An electron in a hexagonal nanocrystal with 8 facets

In nm, the crystal is cut out by z ≥ −3, z ≤ 4 and x − z ≤ 7, with their images under rotations by 60° about z. Bound the lowest eigenvalue λ of the continuum −∇² with hard walls, and the confinement energy 38.1λ/m meV for an effective mass of m = 0.067 electron masses.

Bounds are rounded outwards (lower ones down, upper ones up). Gaps, percentages and energies in meV come from the printed bounds.

facet | copies | corners | area | distance from (0, 0, 0) | copies×area/distance
z = −3 | 1 | (−4, −4√3/3, −3), (0, −8√3/3, −3), (4, −4√3/3, −3), (4, 4√3/3, −3), (0, 8√3/3, −3), (−4, 4√3/3, −3) | 32√3 | 3 | 32√3/3
z = 4 | 1 | (−11, −11√3/3, 4), (0, −22√3/3, 4), (11, −11√3/3, 4), (11, 11√3/3, 4), (0, 22√3/3, 4), (−11, 11√3/3, 4) | 242√3 | 4 | 121√3/2
x − z = 7 | 6 | (4, −4√3/3, −3), (4, 4√3/3, −3), (11, 11√3/3, 4), (11, −11√3/3, 4) | 35√6 | 7√2/2 | 60√3

The volume is 32√3 + 968√3/3 + 490√3 = 2534√3/3, and a ball of that volume has a lower level (Faber–Krahn), so λ ≥ 0.1990. A trial state that is constant on scaled copies of the surface gives λ ≤ π²Σ(area/distance)/(3×volume) ≈ π²×227.19/(3×1463.0), at most 0.5109.

The section at height z has the area S = 98√3 + 28√3 z + 2√3 z² for −3 ≤ z ≤ 4. By Faber–Krahn in the plane it costs at least V = (2.4048255…)²π/S, so the lowest level of −f″ + Vf is a lower bound. With each slab's least V, integrate −f″ + Vf = 0.295f downwards from f(4) = 0:

down to z | largest S | V ≥ | −f′/f
3.6 | 419.2 | 0.0433 | 2.47
3.2 | 389.2 | 0.0466 | 1.18
2.8 | 360.4 | 0.0504 | 0.733
2.4 | 332.7 | 0.0546 | 0.490
2 | 306.1 | 0.0593 | 0.329
1.6 | 280.6 | 0.0647 | 0.208
1.2 | 256.2 | 0.0709 | 0.108
0.8 | 232.9 | 0.0780 | 0.020
0.4 | 210.76 | 0.0862 | −0.064
0 | 189.7 | 0.0957 | −0.149
−0.4 | 169.7 | 0.107 | −0.239
−0.8 | 150.9 | 0.120 | −0.343
−1.2 | 133.2 | 0.136 | −0.473
−1.6 | 116.5 | 0.155 | −0.654
−2 | 101.0 | 0.179 | −0.950
−2.4 | 86.60 | 0.209 | −1.59
−2.8 | 73.30 | 0.247 | −4.46
−3 | 61.11 | 0.297 | −41

With no node, λ ≥ 0.295. Among states even under x → −x and y → −y, Liu's Crouzeix–Raviart bound (11006 faces) puts the first two levels above 0.291 and 0.562. Given the second, Lehmann–Goerisch turns each Ritz upper bound into a lower one, here with polynomials on 58 tetrahedra:

degree | functions | lower | upper | gap/upper | time
2 | 64 | 0.309 | 0.341 | 9.4% | 20 ms
3 | 229 | 0.3259 | 0.3276 | 0.52% | 40 ms
4 | 560 | 0.32674 | 0.32701 | 0.083% | 70 ms
6 | 1952 | 0.326885 | 0.326922 | 0.011% | 0.4 s

With 0.326885 ≤ λ ≤ 0.326922, the energy is 185.885 to 185.907 meV, of which Faber–Krahn proves 61% and the slices 90%. The lowest level that is odd under x → −x lies in [0.50211, 0.50267], by the same method, so it is 99.62 to 99.97 meV higher.